Two unequal rooms joined by one door

The hard box 0 < x < 13, 0 < y < 9 has a thin hard wall at x = 9, open for 2 < y < 5. Bound the lowest levels of the continuum −∇².

Bounds, including those on the lowest level's shift, are rounded outwards (lower ones down, upper ones up). Gaps, percentages and the shift come from the printed numbers.

Without the wall, the first levels are 250π²/13689 = 0.1802 and 493π²/13689 = 0.3554. With the door shut, the first is 2π²/81 = 0.24369. At energy E, the mode sin qy with q = mπ/9 has κ = √(q² − E), and with unit value at the wall and zero at both ends, its slope drops there by D = κ(coth 9κ + coth 4κ).

Weinstein's method lowers the levels by relaxing ψ = 0 on the wall to the single condition ∫gψ dy = 0. Take g = 1 on (0, 1.75), 9 on (1.75, 2), 12 on (5, 5.25) and 2 on (5.25, 9), so that G = ∫g sin qy dy = [1 + 8 cos(7q/4) − 9 cos(2q) + 12 cos(5q) − 10 cos(21q/4) − 2 cos(9q)]/q. At E = 0.23:

m | κ | D | G | G²/D ≤
1 | 0.3288663i | −1.7032 | 9.0620 | −48.21
2 | 0.5073 | 1.033 | −3.499 | 11.86
3 | 0.9309 | 1.863 | 4.162 | 9.30
4 | 1.3113 | 2.623 | 3.954 | 5.97
5 | 1.678 | 3.356 | 2.2657 | 1.53
6 | 2.03875 | 4.0775 | −4.5016 | 4.97
7 | 2.396 | 4.792 | −0.134 | 0.01
8 | 2.751 | 5.502 | 0.207 | 0.01
9 | 3.105 | 6.210 | −1.678 | 0.46
10 | 3.4576 | 6.915 | −1.889 | 0.52

The later terms add at most 10.70, for a total of at most −2.88. A negative total means that the constraint removes the one level below E, so λ₁ ≥ 0.23. From above, let ψ solve −∇²ψ = Eψ in each room. Across the door it is piecewise linear, with 0 at the ends and 4 at 2.5, 6 at 3.5 and 5 at 4.5. Its transform is F = [−8 sin(2q) + 6 sin(5q/2) + 3 sin(7q/2) + 9 sin(9q/2) − 10 sin(5q)]/q². At E = 0.234:

m | κ | D | F | F²D ≤
1 | 0.33489i | −2.532 | 11.695 | −346.3
2 | 0.5034 | 1.025 | 6.933 | 49.3
3 | 0.9288 | 1.859 | −5.260 | 51.5
4 | 1.310 | 2.620 | −7.269 | 138.5
5 | 1.677 | 3.354 | −0.279 | 0.3
6 | 2.038 | 4.076 | 2.961 | 35.8
7 | 2.395 | 4.790 | 0.595 | 1.7
8 | 2.7503 | 5.501 | −0.240 | 0.4
9 | 3.104 | 6.208 | 1.216 | 9.2
10 | 3.457 | 6.914 | 0.619 | 2.7

The later terms add at most 49.3, for a total of at most −7.6. This has the sign of ∫|∇ψ|² − Eψ², so λ₁ ≤ 0.234. With several functions of each kind the sums become matrices, whose negative eigenvalues count the levels. The first row below starts afresh, with a constant g on each piece of wall and a single hat function in each door, and later rows subdivide these, most finely near the wall's tips.

functions g, ψ | λ₁ | λ₂ | λ₃ | λ₄ | λ₁'s gap/shift | time
2, 1 | 0.224 to 0.236 | 0.457 to 0.548 | 0.6065 to 0.6093 | 0.655 to 0.675 | 110% | 0.1 s
8, 5 | 0.2322 to 0.2334 | 0.5140 to 0.5235 | 0.6078 to 0.6084 | 0.6645 to 0.6669 | 11% | 0.1 s
15, 11 | 0.23268 to 0.23296 | 0.5176 to 0.5200 | 0.6081 to 0.6083 | 0.6653 to 0.6660 | 2.6% | 0.2 s
29, 23 | 0.232805 to 0.232830 | 0.5186 to 0.5189 | 0.6082 to 0.6083 | 0.6656 to 0.6657 | 0.23% | 0.3 s

The shift of λ₁ from the shut room is 0.01086 to 0.01089, and the table divides by the first. That is 17% of what removing the wall would give, with 33% of it open.